Raising a lower bound a few operators at a time: 7 electrons in 6 orbitals of HOO···H···OOH with H1 1.01 Å from O2 and 1.67 Å from O5, with one electron removed

The reacting complex HOO···H···OOH, with H1 1.01 Å from O2 and 1.67 Å from O5, in a straight line. Bond lengths in Å: O2–O3 1.42. We keep 7 electrons in 6 localized ROHF/6-31G orbitals of the doublet, and freeze the other 28. Filled in the mean field: 1 = σ(H1–O2), 2 = σ(O2–O3), 3 = p(O2). Half filled: 4 = p(O5). Empty: 5 = σ*(O2–O3), 6 = σ*(H1–O2).

Let a_p and b_p remove an up and a down electron from orbital p, and E_pq = a_p†a_q + b_p†b_q. Then H = Σ h_pq E_pq + ½ Σ (pq|rs) (E_pq E_rs − δ_qr E_ps) is defined by these rounded integrals, with h_pq = h_qp and (pq|rs) = (qp|rs) = (rs|pq). Any others are set to zero. That can drop small repulsion integrals, apart from their mean field, which we add to h. With that and the rounding, this H is only a model of the active space. Energies are in millihartree.
h11 = −4342, h22 = −3819, h33 = −3852, h44 = −1884, h55 = −3152, h66 = −2852, h12 = −261, h15 = −89, h16 = 568, h25 = −646, h26 = 5, h34 = 32, h56 = −12
(11|11) = 854, (11|22) = 516, (11|33) = 668, (11|44) = 238, (11|55) = 536, (11|66) = 703, (22|22) = 717, (22|33) = 560, (22|44) = 176, (22|55) = 692, (22|66) = 429, (33|33) = 791, (33|44) = 190, (33|55) = 582, (33|66) = 541, (44|44) = 780, (44|55) = 175, (44|66) = 299, (55|55) = 710, (55|66) = 444, (66|66) = 678
(12|12) = 31, (13|13) = 66, (15|15) = 34, (16|16) = 178, (23|23) = 28, (25|25) = 226, (26|26) = 15, (35|35) = 27, (36|36) = 24, (46|46) = 4, (56|56) = 17
(11|12) = 16, (11|15) = 13, (11|16) = −101, (11|25) = 164, (11|26) = −18, (11|34) = −7, (11|56) = 5, (22|12) = 45, (22|15) = 37, (22|16) = −108, (22|25) = −7, (22|26) = 4, (22|34) = −7, (33|12) = 20, (33|15) = 10, (33|16) = −170, (33|25) = 184, (33|26) = 8, (33|34) = −11, (33|56) = 17, (44|12) = −2, (44|16) = 44, (44|25) = 14, (44|26) = −11, (44|34) = 8, (44|56) = −3, (55|12) = 32, (55|15) = 28, (55|16) = −127, (55|25) = 5, (55|26) = 8, (55|34) = −8, (55|56) = 6, (66|15) = 3, (66|16) = 3, (66|25) = 122, (66|26) = −19, (66|34) = −4, (66|56) = 7
(12|15) = 31, (12|16) = −15, (12|25) = 6, (12|26) = −13, (12|56) = −17, (13|23) = 17, (13|35) = 13, (13|36) = −32, (15|16) = −6, (15|26) = −15, (15|56) = −20, (16|25) = −70, (16|26) = −15, (16|34) = 4, (16|56) = −8, (23|35) = 26, (23|36) = −5, (25|34) = −3, (25|56) = 9, (26|56) = 14, (35|36) = −5

Here we take one electron away, and keep the same orbitals and geometry.

E₀ is the lowest energy of this finite-basis H for 6 electrons with total spin 1. ⟨H⟩ is linear in the moments γ_pq = ⟨E_pq⟩ and Γ(pq|rs) = ⟨E_pq E_rs⟩ − δ_qr γ_ps, the spin-free one- and two-electron reduced density matrices (RDMs). As H is real, we can take the state to be real, with γ_pq = γ_qp and Γ(pq|rs) = Γ(rs|pq) = Γ(qp|sr). Minimizing ⟨H⟩ over all values of the moments that meet a chosen set of necessary conditions is a semidefinite program, and gives a lower bound (the variational 2-RDM method, or bootstrap).

Our operators are the excitations E_pq, the triplet excitations M_pq = √6 b_p†a_q, the singlet pairs S_pq = b_q a_p + b_p a_q, the triplet pairs T_pq = √6 a_q a_p, the hole pairs S† and T†, and c_p = √2 a_p and c†. The square roots only clear fractions. Averaging a state over all directions of its spin leaves γ and Γ unchanged, so we always do so, for trial states too. Then γ and Γ determine the averages of our operators' products. Normal ordering gives
⟨E_pq†E_rs⟩ = δ_pr γ_qs + Γ(qp|rs)
⟨M_pq†M_rs⟩ = 3δ_pr γ_qs − Γ(qp|rs) − 2Γ(qs|rp)

The N-representability conditions that we impose are:
- Sum rules, two for the number of electrons and one for the total spin: Σ γ_pp = 6, Σ_r Γ(pq|rr) = 5γ_pq and Σ Γ(pq|qp) = −10.
- Box bounds: 0 ≤ γ_pp ≤ 2, 0 ≤ Γ(pp|qq) ≤ 4, and any other γ is within ±1 and Γ within ±2.
- ⟨A†A⟩ ≥ 0 for each single operator A above.
- The square O†O has ⟨O†O⟩ ≥ 0 for every real combination O of the operators in a chosen basis, so that their moment matrix ⟨A†B⟩ is positive semidefinite. It has a block for each type of operator, and the constant 1 counts as type E. Complete blocks give the P (S, T), Q (S†, T†) and G (E, M) conditions.

This H is small enough to diagonalize, so we do that first. To make a trial state, we take the main kets of the exact lowest state, and optimize and round their amplitudes. This trial state, which we don't normalize, gives an upper bound. In its kets, pq creates the singlet pair a_p†b_q† + a_q†b_p†, pp creates a_p†b_p†, and a lone p creates a_p†.
ψ = 200|11 22 3 4⟩ − 24|11 55 3 4⟩ + 23|11 25 3 4⟩ − 15|16 22 3 4⟩ − 11|22 66 3 4⟩ + 9|11 23 4 5⟩ − 5|13 22 4 6⟩ + 4|11 26 3 4⟩ + 4|16 55 3 4⟩ − 3|12 56 3 4⟩ − 3|15 22 3 4⟩ − 3|25 66 3 4⟩ − 2|12 55 3 4⟩ − 2|12 66 3 4⟩
Its energy is U ≈ −15223.995, and its correlation energy, counted from the determinant of its most occupied natural orbitals, is 49. The orbitals hold 1.98, 1.93, 1.00, 1.00, 0.07 and 0.02 electrons. By the gap we mean U minus the lower bound, and by a gain or loss a rise or fall of the lower bound. We also solve with complete blocks beforehand, and use that bound and E₀ to judge our progress and decide when to stop.

We start from 72 operators, and add 5 by a quick search that, after each solve, takes the candidate with the highest estimated gain per operator. That gives this basis:
Complete blocks: S, S†, T, T†
Block E: E16, E25, E33, E44, E52
The bound is then −15278.5.

At each step we look for single operators or small groups that would rule out the current minimizer, and shortlist them, mainly by cheap estimates that use ψ. We try each candidate by solving again, and keep the one that raises the bound most per operator. Those that we show or work through are picked afterwards: the winner, and a sample that favours large gains and violations. Choices are made before rounding, and ties or very near ties are broken arbitrarily. Gains, losses and computed bounds follow from the rounded gaps, so a very small gain or loss shows as zero. Moments, matrix entries, weights and other diagnostics are each rounded from unrounded values, so they can disagree in the last digits, or show as zero when small. Numbers are computed in floating point unless they are called proved. Proved bounds are rounded outwards, and the windows between them come from the printed numbers, as do percentages. By the minimizer we mean the optimal moments, taken near their analytic centre if they aren't unique.

The dual solution is a certificate: it writes ⟨H⟩ as the bound plus nonnegative terms, such as weighted squares. A term's slack is its value in ψ, so the slacks add up to the gap and show where the bound, or ψ, falls short. In a tight certificate, an operator's square can therefore have a large weight only if the operator nearly annihilates ψ. A certificate's split into squares isn't unique, so squares that we quote in different places can come from different splits. If a square averages to −v at the minimizer, forcing it up to zero should raise the bound by about kv²/2, where k is its stiffness. A new operator often gains more than that, since it allows other squares too. One extra solve gives the stiffness of every square: 1/k = gᵀ(∇²Φ)⁻¹g, where g is the gradient of that average with respect to the independent moments, and Φ = −μ Σ log det is the interior-point solver's barrier, summed over the blocks and scalar inequalities, at the central path's point with μ = gap/200.

Step 1. The gap is 54.5. We try 22 candidates, and show 10.
Slack in each block or other part of the certificate, leaving out any that rounds to zero: single operators 2, E 11, S 14, S† 12, T 11, T† 5.
The off-diagonal moments that lower the minimizer's energy most, relative to ψ, are Γ(16|16) = −0.30 (−0.11 in ψ; coefficient 178 in ⟨H⟩, counting every term with this moment), Γ(16|25) = 0.25 (0.04 in ψ; coefficient −140 in ⟨H⟩) and Γ(25|25) = −0.30 (−0.23 in ψ; coefficient 226 in ⟨H⟩).
add | lowest eigenvector of the enlarged matrix | eigenvalue −v | eigenvector's square in ψ | k | kv²/2 | gain
E11 | 0.6 E25 − 0.6 E16 + 0.3 E44 − 0.3 E11 + … | −0.0091 | 0.025 | 820 | <0.1 | 0.2
E22 | 0.7 E25 + 0.6 E33 − 0.3 E44 − 0.2 E22 + … | −0.0092 | 0.0015 | 2200 | 0.1 | 0.6
E23, E53 | E23 + 0.3 E53 | −0.013 | 0.029 | 1000 | 0.1 | 0.2
E26 | 0.7 E26 − 0.5 E44 + 0.5 E33 + … | −0.28 | 0.002 | 180 | 7.1 | 6.1
E34 | 0.7 E34 + 0.5 E16 − 0.4 E25 − 0.2 E52 + … | −0.20 | 0.033 | 69 | 1.4 | 1.4
E51 | 0.7 E44 − 0.6 E33 − 0.3 E25 + 0.07 E51 + … | −0.0081 | 0.0083 | 2200 | 0.1 | 0.5
E56 | 0.6 E44 − 0.6 E33 − 0.5 E56 − 0.06 E25 + … | −0.041 | 0.0070 | 1700 | 1.4 | 3.3
E61 | 0.7 E16 − 0.6 E25 − 0.2 E52 + 0.2 E61 + … | −0.079 | 0.047 | 4000 | 12 | 18.4
M16, M66 | 0.9 M66 + 0.5 M16 | −0.042 | 0.024 | 1100 | 1.0 | 2.1
M61, M66 | M66 + 0.08 M61 | −0.042 | 0.011 | 1200 | 1.1 | 2.1
We keep E61, which moves an electron from σ(H1–O2) to σ*(H1–O2). The new certificate has E61 in the square of E16 − 0.55 E25 + 0.47 E44 + 0.15 E61 + …, with weight 274, and its cross terms with E61 supply 80 of the coefficient 178 of Γ(16|16) in ⟨H⟩.

Step 2. The gap is 36.1. We try 22 candidates, and show 10.
Slack by part: single operators 0.5, E 5.5, S 8.9, S† 8.9, T 8.6, T† 3.7.
Terms with most slack, taking at most one from each block: the square of E25 − 0.97 E16 − 0.6 E44 + 0.25 E52 + … with weight 175 has 4.4; the square of T46 + 0.14 T35 + 0.12 T24 − 0.07 T45 + … with weight 69 has 4.0; the square of S55 + 0.97 S66 − 0.76 S25 + 0.47 S16 + … with weight 40 has 2.9.
(a) The minimizer has Γ(25|34) = 0.20 (0.00 in ψ; coefficient −6 in ⟨H⟩), γ33 = 1.00, γ55 = 0.09, Γ(25|52) = 0.04 and Γ(34|43) = −1. For O = E43 − 0.7 E25,
⟨O†O⟩ = [γ33 + Γ(34|43)] + 0.49[γ55 + Γ(25|52)] − 1.4Γ(25|34) = 0.00 + 0.06 − 0.28 = −0.22, against 0.051 in ψ.
Adding E43 would give the enlarged matrix the lowest eigenvalue −0.23, whose eigenvector's square has stiffness 66, which suggests a gain of 1.7. It gains 1.5.
(b) The minimizer has Γ(26|33) = −0.15 (0.03 in ψ; coefficient 16 in ⟨H⟩), Γ(26|44) = 0.20 (0.03 in ψ; coefficient −22 in ⟨H⟩), γ44 = 1, γ66 = 0.04, Γ(26|62) = −0.03, Γ(33|33) = 0.00, Γ(33|44) = 1.00 and Γ(44|44) = 0. For O = E26 + 0.7 E33 − 0.7 E44,
⟨O†O⟩ = [γ66 + Γ(26|62)] + 0.49[γ33 + Γ(33|33)] + 0.49[γ44 + Γ(44|44)] + 1.4Γ(26|33) − 1.4Γ(26|44) − 0.98Γ(33|44) = 0.01 + 0.49 + 0.49 − 0.21 − 0.28 − 0.98 = −0.48, against 0.003 in ψ.
Adding E26 would give eigenvalue −0.25 and stiffness 210, so we expect 6.6. It gains 5.9.
(c) The minimizer has Γ(25|25) = −0.313 (−0.23 in ψ; coefficient 226 in ⟨H⟩), γ22 = 1.91, γ55 = 0.087, Γ(22|55) = 0.049, Γ(23|35) = −0.27, Γ(25|33) = 0.23 and Γ(25|52) = 0.044. For O = M25 − 0.2 M52 − 0.1 M33,
⟨O†O⟩ = [3γ55 − 2Γ(22|55) − Γ(25|52)] + 0.04[3γ22 − 2Γ(22|55) − Γ(25|52)] + 0.01[3γ33 − 3Γ(33|33)] + 1.2Γ(25|25) + 0.16[2Γ(23|35) + Γ(25|33)] = 0.119 + 0.224 + 0.030 − 0.376 − 0.050 = −0.053, against 0.052 in ψ.
Adding M25, M33 and M52 would give eigenvalue −0.057 and stiffness 810, so we expect 1.3. They gain 2.1.
Gains from other candidates: the constant → 0.3; E11 → 0.3; E12 → 1.3; E22 → 1.6; E55 → 2.6; E62 → 4.2; M25, M52 and M61 → 1.7.
We keep E26, which moves an electron from σ*(H1–O2) to σ(O2–O3). Since E26 takes an electron from the nearly empty σ*(H1–O2), it nearly annihilates ψ, and its square averages to only 0.0032 there. The new certificate has E26 in the square of E16 − 0.71 E25 − 0.57 E26 − 0.07 E33 + …, with weight 80, and its cross terms with E26 supply 6.5 of the coefficient 16 of Γ(26|33) in ⟨H⟩.

Step 3. The gap is 30.2. We try 20 candidates.
Off the diagonal, the energy is lowered most by Γ(25|25) = −0.31 (−0.23 in ψ; coefficient 226 in ⟨H⟩), Γ(16|16) = −0.20 (−0.11 in ψ; coefficient 178 in ⟨H⟩) and γ25 = 0.234 (0.224 in ψ; coefficient −1292 in ⟨H⟩).
As a check, we then solve for each operator not yet in block E, with these gains: the constant → 0.6; E11 → 0.7; E12 → 0.7; E13 → 0.0; E14 → 0.0; E15 → 0.5; E21 → 0.4; E22 → 1.9; E23 → 0.0; E24 → 0.0; E31 → 0.0; E32 → 0.0; E34 → 2.7; E35 → 0.0; E36 → 0.0; E41 → 0.0; E42 → 0.0; E43 → 2.5; E45 → 0.0; E46 → 0.0; E51 → 0.9; E53 → 0.0; E54 → 0.0; E55 → 2.6; E56 → 1.7; E62 → 0.4; E63 → 0.0; E64 → 0.0; E65 → 1.2; E66 → 0.8.
The best of these is also the best of our candidates. We keep E34, which moves an electron from p(O5) to p(O2).

Step 4. The gap is 27.51. We try 20 candidates, and show 11.
(a) The minimizer has Γ(44|55) = 0.099 (0.068 in ψ) and Γ(33|55) = 0.056 (0.068 in ψ). For A = E44, B = E33, C = E55 and D = E25,
⟨A†A⟩ = γ44 + Γ(44|44) = 1
⟨A†B⟩ = Γ(33|44) = 1.0000, ⟨B†B⟩ = γ33 + Γ(33|33) = 1.000
⟨A†C⟩ = Γ(44|55) = 0.099, ⟨B†C⟩ = Γ(33|55) = 0.056, ⟨C†C⟩ = γ55 + Γ(55|55) = 0.134
⟨A†D⟩ = Γ(25|44) = 0.225, ⟨B†D⟩ = Γ(25|33) = 0.225, ⟨C†D⟩ = Γ(25|55) = −0.046, ⟨D†D⟩ = γ55 + Γ(25|52) = 0.12
So O = A − 0.9B − 0.4C − 0.3D has ⟨O†O⟩ = −0.021, against 0.0083 in ψ.
Adding E55 would give eigenvalue −0.017 and stiffness 4400, so we expect 0.64. It gains 2.42.
(b) The minimizer has Γ(15|44) = −0.16 (−0.02 in ψ; coefficient 0 in ⟨H⟩), Γ(15|33) = 0.10 (−0.02 in ψ; coefficient 20 in ⟨H⟩), γ33 = 1.00, γ44 = 1, γ55 = 0.08, Γ(15|51) = −0.06, Γ(33|33) = 0.00, Γ(33|44) = 1.00 and Γ(44|44) = 0. For O = E15 + 0.8 E44 − 0.7 E33,
⟨O†O⟩ = [γ55 + Γ(15|51)] + 0.64[γ44 + Γ(44|44)] + 0.49[γ33 + Γ(33|33)] + 1.6Γ(15|44) − 1.4Γ(15|33) − 1.12Γ(33|44) = 0.02 + 0.64 + 0.49 − 0.26 − 0.14 − 1.12 = −0.37, against 0.008 in ψ.
Adding E15 would give eigenvalue −0.18 and stiffness 70, so we expect 1.1. It gains 0.85.
Gains from other candidates: the constant → 0.74; E11 → 0.74; E13, E53 and E63 → 1.04; E13 and E63 → 0.66; E43 → 0.43; E51 → 1.23; E56 → 2.09; E62 → 0.47; M25, M33 and M52 → 2.28.
We keep E55, which counts the electrons in σ*(O2–O3).

Step 5. The gap is 25.09. We try 20 candidates, and show 7.
Terms with most slack: the square of S13† + 0.66 S23† − 0.23 S36† + 0.22 S35† + … with weight 84 has 3.2; the square of E16 − 0.67 E25 + 0.51 E44 − 0.22 E26 + … with weight 236 has 2.9; the square of S35 − 0.27 S36 + 0.07 S23 + 0.06 S13 + … with weight 52 has 1.7.
The minimizer has Γ(25|34) = 0.082 (0.00 in ψ; coefficient −6 in ⟨H⟩), γ33 = 1, γ55 = 0.07, Γ(25|52) = 0.04 and Γ(34|43) = −0.996. For O = E43 − 0.5 E25,
⟨O†O⟩ = [γ33 + Γ(34|43)] + 0.25[γ55 + Γ(25|52)] − Γ(25|34) = 0.004 + 0.028 − 0.082 = −0.050, against 0.027 in ψ.
Adding E43 would give eigenvalue −0.084 and stiffness 83, so we expect 0.29. It gains 0.35.
Other candidates:
add | eigenvector | −v | in ψ | k | kv²/2 | gain
E13, E63 | E13 − 0.2 E63 | −0.015 | 0.018 | 2800 | 0.32 | 0.67
E15 | 0.7 E15 + 0.5 E44 − 0.5 E33 + … | −0.22 | 0.001 | 64 | 1.5 | 1.18
E21 | 0.7 E26 − 0.4 E44 + 0.3 E33 + 0.2 E21 + … | −0.0052 | 0.0030 | 4400 | 0.06 | 0.36
E22 | 0.7 E25 + 0.5 E44 − 0.4 E22 − 0.3 E16 + … | −0.031 | 0.0051 | 1700 | 0.82 | 2.73
E56 | 0.7 E56 + 0.6 E26 − 0.3 E44 + 0.3 E33 + … | −0.042 | 0.0066 | 1300 | 1.1 | 2.12
M25, M33, M52 | M25 − 0.1 M52 − 0.09 M33 | −0.055 | 0.016 | 1100 | 1.7 | 2.11
We keep E22, which counts the electrons in σ(O2–O3). To see why E44 and E22 go together, note that E44|11 22 3 4⟩ = 0.5 E22|11 22 3 4⟩. So this ket of ψ is annihilated by E44 − 0.5 E22. Its square averages to 0.024 in ψ, against 1.0 for E44 alone. The new certificate has E22 in the square of E25 + 0.9 E44 − 0.47 E22 − 0.24 E33 + …, with weight 77.

Step 6. The gap is 22.36. We try 18 candidates, and show 7.
Off the diagonal, the energy is lowered most by Γ(16|16) = −0.18 (−0.11 in ψ; coefficient 178 in ⟨H⟩), Γ(25|25) = −0.27 (−0.23 in ψ; coefficient 226 in ⟨H⟩), Γ(23|35) = −0.31 (−0.18 in ψ; coefficient 52 in ⟨H⟩) and Γ(13|36) = 0.21 (0.11 in ψ; coefficient −64 in ⟨H⟩).
The minimizer has Γ(25|34) = 0.13 (0.00 in ψ; coefficient −6 in ⟨H⟩), γ33 = 1, γ55 = 0.08, Γ(25|52) = 0.04 and Γ(34|43) = −0.99. For O = E43 − 0.7 E25,
⟨O†O⟩ = [γ33 + Γ(34|43)] + 0.49[γ55 + Γ(25|52)] − 1.4Γ(25|34) = 0.010 + 0.059 − 0.182 = −0.113, against 0.051 in ψ.
Adding E43 would give eigenvalue −0.14 and stiffness 64, so we expect 0.63. It gains 0.45.
Other candidates:
add | eigenvector | −v | in ψ | k | kv²/2 | gain
E11 | 0.7 E44 − 0.4 E16 − 0.3 E11 − 0.3 E25 + … | −0.0077 | 0.0028 | 5700 | 0.17 | 0.81
E12 | 0.8 E34 + 0.4 E12 − 0.3 E33 − 0.2 E16 + … | −0.0091 | 0.0089 | 620 | 0.03 | 0.20
E15 | 0.7 E15 − 0.4 E33 + 0.4 E44 − 0.4 E34 + … | −0.11 | 0.002 | 32 | 0.19 | 0.26
E56 | 0.6 E56 + 0.5 E33 − 0.5 E44 + 0.3 E26 + … | −0.029 | 0.0068 | 1200 | 0.50 | 1.01
E65 | 0.7 E44 − 0.6 E33 − 0.4 E65 + 0.2 E16 + … | −0.015 | 0.010 | 2800 | 0.32 | 0.98
M25, M33, M52 | M25 − 0.1 M52 − 0.1 M33 | −0.039 | 0.020 | 1400 | 1.1 | 1.15
We keep E56, which moves an electron from σ*(H1–O2) to σ*(O2–O3). Since E56 takes an electron from the nearly empty σ*(H1–O2), it nearly annihilates ψ, and its square averages to only 0.024 there. The new certificate has E56 in the square of E25 − 0.84 E16 − 0.47 E44 + 0.19 E56 + 0.14 E33 + …, with weight 197, and its cross terms with E56 supply 10 of the coefficient 34 of Γ(33|56) in ⟨H⟩.

Step 7. The gap is 21.35. We try 17 candidates, and show 7.
The minimizer has Γ(25|34) = 0.12 (0.00 in ψ; coefficient −6 in ⟨H⟩), γ33 = 1, γ55 = 0.08, Γ(25|52) = 0.04 and Γ(34|43) = −0.99. For O = E43 − 0.7 E25,
⟨O†O⟩ = [γ33 + Γ(34|43)] + 0.49[γ55 + Γ(25|52)] − 1.4Γ(25|34) = 0.010 + 0.059 − 0.168 = −0.099, against 0.051 in ψ.
Adding E43 would give eigenvalue −0.12 and stiffness 74, so we expect 0.53. It gains 0.43.
Other candidates:
add | eigenvector | −v | in ψ | k | kv²/2 | gain
E11 | 0.8 E44 − 0.4 E11 − 0.3 E16 − 0.2 E25 + … | −0.010 | 0.0019 | 5800 | 0.29 | 0.94
E12 | 0.6 E33 − 0.5 E44 − 0.4 E34 − 0.4 E12 + … | −0.0055 | 0.0038 | 1400 | 0.02 | 0.17
E15 | 0.7 E15 + 0.5 E44 − 0.5 E33 − 0.3 E34 + … | −0.063 | 0.0025 | 31 | 0.06 | 0.14
E51 | 0.7 E26 − 0.5 E44 + 0.3 E33 − 0.07 E51 + … | −0.0052 | 0.0069 | 3500 | 0.05 | 0.12
E66 | 0.7 E44 + 0.4 E66 − 0.3 E33 − 0.3 E16 + … | −0.0093 | 0.0041 | 8900 | 0.38 | 0.67
M25, M33, M52 | M25 − 0.1 M52 − 0.1 M33 | −0.037 | 0.018 | 1500 | 1.0 | 1.20
We keep E11, which counts the electrons in σ(H1–O2). Note that E44|11 22 3 4⟩ = 0.5 E11|11 22 3 4⟩. So this ket of ψ is annihilated by E44 − 0.5 E11. Its square averages to 0.008 in ψ, against 1.0 for E44 alone. The new certificate has E11 in the square of E16 − 0.66 E44 + 0.43 E25 + 0.24 E11 + …, with weight 152.

Step 8. The gap is 20.41. We try 29 candidates, and show 5.
Gains from some candidates: the constant → 0.49; E15 → 0.20; M16, M22 and M61 → 0.15; M16, M33 and M61 → 0.57; M25, M33 and M52 → 0.71.
A larger group can help where its members can't. So when progress is slow, we may also add many of a block's operators at once, and repeatedly drop those that the certificate needs least. Of the groups along the way that are small enough for one step (never over 14) and keep over 15% of the gain that the pruning starts with, we take the one that gains most per operator. Blocks that are hardly violated or lack fewer than four operators are left out. A dash means that the operators added gain too little to be worth pruning, or that pruning left no such group.
block | lowest eigenvalue if complete | missing operators | gain from all | group left by pruning | its gain | per operator
E | −0.10 | 25 | 2.72 | 1, E62, E66 | 0.96 | 0.32
M | −0.11 | 36 | 5.24 | M16, M25, M33, M52, M61 | 2.97 | 0.59
We keep M16, M25, M33, M52 and M61.

Step 9. The gap is 17.44. We try 29 candidates, and show 12.
Slack by part: single operators 0.1, E 2.7, M 1.9, S 3.6, S† 4.6, T 1.7, T† 2.8.
Terms with most slack: the square of E16 − 0.47 E25 + 0.38 E44 − 0.22 E33 + … with weight 317 has 2.3; the square of S13† + 0.5 S23† − 0.21 S36† + 0.18 S35† + … with weight 76 has 2.1.
(a) The minimizer has Γ(15|56) = 0.038 (0.009 in ψ; coefficient −40 in ⟨H⟩). For A = M16, B = M55, C = M52 and D = M61,
⟨A†A⟩ = 3γ66 − 2Γ(11|66) − Γ(16|61) = 0.058
⟨A†B⟩ = −2Γ(15|56) − Γ(16|55) = −0.078, ⟨B†B⟩ = 3γ55 − 3Γ(55|55) = 0.124
⟨A†C⟩ = −2Γ(15|26) − Γ(16|25) = −0.18, ⟨B†C⟩ = 3γ25 − 3Γ(25|55) = 0.76, ⟨C†C⟩ = 3γ22 − 2Γ(22|55) − Γ(25|52) = 5.66
⟨A†D⟩ = −3Γ(16|16) = 0.44, ⟨B†D⟩ = −2Γ(15|56) − Γ(16|55) = −0.08, ⟨C†D⟩ = −2Γ(12|56) − Γ(16|52) = −0.06, ⟨D†D⟩ = 3γ11 − 2Γ(11|66) − Γ(16|61) = 5.86
So O = A + B − 0.1C − 0.1D has ⟨O†O⟩ = −0.048, against 0.032 in ψ.
Adding M55 would give eigenvalue −0.037 and stiffness 410, so we expect 0.28. It gains 0.30.
(b) The minimizer has γ55 = 0.0790 (0.068 in ψ), Γ(22|22) = 1.877 (1.891 in ψ), γ22 = 1.9205, Γ(22|55) = 0.0361 and Γ(55|55) = 0.038. For O = E22 + E55 − 1.95,
⟨O†O⟩ = [γ22 + Γ(22|22)] + [γ55 + Γ(55|55)] + 3.8025 + 2Γ(22|55) − 3.9γ22 − 3.9γ55 = 3.7975 + 0.1170 + 3.8025 + 0.0722 − 7.4900 − 0.3081 = −0.0089, against 0.0040 in ψ.
Adding the constant would give eigenvalue −0.0035 and stiffness 93000, so we expect 0.57. It gains 1.40.
Gains from other candidates: E15 → 0.21; E43 → 0.97; E62 → 0.63; E66 → 1.40; M11 → 0.08; M15 → 0.53; M21 → 0.05; M22 → 0.04; M44 → 0.05; M65 → 0.09.
We keep the constant.

Step 10. The gap is 16.04. We try 27 candidates, and show 6.
Off the diagonal, the energy is lowered most by Γ(16|25) = 0.10 (0.04 in ψ; coefficient −140 in ⟨H⟩), Γ(25|25) = −0.257 (−0.229 in ψ; coefficient 226 in ⟨H⟩), Γ(16|16) = −0.144 (−0.110 in ψ; coefficient 178 in ⟨H⟩) and Γ(13|36) = 0.19 (0.11 in ψ; coefficient −64 in ⟨H⟩).
add | eigenvector | −v | in ψ | k | kv²/2 | gain
E15 | 0.7 E15 − 0.5 E34 + 0.4 E44 − 0.3 E33 + … | −0.071 | 0.0089 | 17 | 0.04 | 0.11
E43 | 0.7 E43 − 0.7 E25 + 0.3 E16 + 0.09 E22 + … | −0.21 | 0.002 | 91 | 2.0 | 1.29
E62 | 0.7 E26 − 0.6 E16 − 0.2 E34 + 0.06 E62 + … | −0.0063 | 0.011 | 10000 | 0.20 | 1.14
E65 | 0.7 E34 − 0.4 E16 + 0.3 E26 + 0.3 E65 + … | −0.0060 | 0.017 | 1100 | 0.02 | 0.53
M26 | 0.7 M26 − 0.6 M16 − 0.3 M25 + 0.06 M61 + … | −0.011 | 0.0064 | 1500 | 0.09 | 0.17
M62 | M16 − 0.08 M25 + 0.08 M33 + 0.03 M62 + … | −0.0069 | 0.015 | 12000 | 0.29 | 0.46
We keep E43, which moves an electron from p(O2) to p(O5).

In tables, O combines the new operators, and perhaps some already in the basis, so that its square has a negative average at the minimizer.

Steps 11 to 20, showing only what we keep:
step | gap | add | O | ⟨O†O⟩ | in ψ | gain
11 | 14.75 | E62 | E16 − 0.5 E26 + 0.1 E11 + 0.1 E61 − 0.07 E52 − 0.06 E62 | −0.0055 | 0.0089 | 1.18
12 | 13.57 | M15 | M16 − 0.9 M15 + 0.1 M33 − 0.1 M61 | −0.032 | 0.034 | 0.48
13 | 13.09 | E21 | E56 − 0.7 E21 + 0.7 E44 + 0.5 E34 − 0.37 E11 | −0.017 | 0.012 | 0.40
14 | 12.69 | E12 | E34 + E56 + 0.9 E12 − 0.8 E21 − 0.3 E11 + 0.3 E22 | −0.027 | 0.034 | 0.48
15 | 12.21 | E65 | E12 + 0.9 E56 − 0.7 E21 − 0.7 E65 | −0.031 | 0.020 | 0.67
16 | 11.54 | M55 | M55 + 0.5 M16 − 0.1 M52 | −0.043 | 0.024 | 0.51
17 | 11.03 | M66 | M55 + 0.7 M66 − 0.1 M52 | −0.054 | 0.044 | 0.92
18 | 10.11 | M11, M22 | M22 + 0.9 M11 + 0.1 M52 − 0.07 M61 | −0.039 | 0.025 | 0.67
19 | 9.44 | M51 | M55 − 0.8 M15 − 0.15 M52 + 0.04 M51 | −0.0069 | 0.023 | 0.44
20 | 9.00 | M62 | M66 − 0.8 M16 − 0.8 M25 − 0.7 M22 + 0.14 M61 − 0.05 M62 | −0.012 | 0.020 | 0.43

With 25 operators added, the bound is −15232.57 and the gap is 8.57. We stop here, because little is left to gain in this way.

To judge what completing one block would gain, we can add up kv²/2 over the negative eigenvectors that it would have at the last minimizer:
block | lowest eigenvalue | Σ kv²/2 | gain
E | −0.087 | 0.05 | 0.50
M | −0.017 | 0.16 | 0.51
Completing every block, which gives all of P, Q and G, would leave a gap of 7.72. Adding the T1 and T2 conditions as well, ⟨O†O + OO†⟩ ≥ 0 for every cubic O, would leave 1.379.

To see which of the first 18 choices still matter, we take each out of the final basis in turn:
operators | gain when added | loss if removed now
E61 | 18.4 | 12.76
E26 | 5.9 | 2.38
E34 | 2.7 | 2.70
E55 | 2.42 | 5.04
E22 | 2.73 | 4.49
E56 | 1.01 | 1.14
E11 | 0.94 | 1.83
M16, M25, M33, M52, M61 | 2.97 | 9.75
1 | 1.40 | 3.49
E43 | 1.29 | 1.62
E62 | 1.18 | 0.22
M15 | 0.48 | 1.01
E21 | 0.40 | 1.43
E12 | 0.48 | 1.64
E65 | 0.67 | 0.94
M55 | 0.51 | 1.65
M66 | 0.92 | 0.52
M11, M22 | 0.67 | 1.14

The sum-of-squares certificate for the conditions that we chose, rounded to rational numbers and verified in exact arithmetic, proves E₀ ≥ −15232.57. These are some of its main squares:
weight | operator | slack
438 | E16 − 0.22 E33 − 0.19 E25 + 0.42 + … | 0.9
381 | E22 + 0.93 E55 + 0.41 E33 − 2.78 + … | 0.2
209 | E25 + 0.29 E33 + 0.24 E55 − 0.73 + … | 0.3
140 | M16 − 0.18 M66 − 0.13 M25 − 0.12 M15 + … | 1.0
125 | M25 + 0.4 M55 + 0.19 M15 − 0.17 M52 + … | 0.9
34 | M11 + 0.9 M22 + 0.31 M66 + 0.26 M15 + … | 0.5
The sum E22 + E55 counts the electrons in σ(O2–O3) and σ*(O2–O3) together, and that number fluctuates much less than its parts: its variance is 0.0015 in ψ, against 0.092 for E22 alone.

With the trial state, we have proved −15232.57 ≤ E₀ ≤ −15223.99, a window of 8.58, or 18% of ψ's correlation energy. Our earlier diagonalization gave E₀ ≈ −15225.07, so the lower bound is off by 7.50 and the upper by 1.08.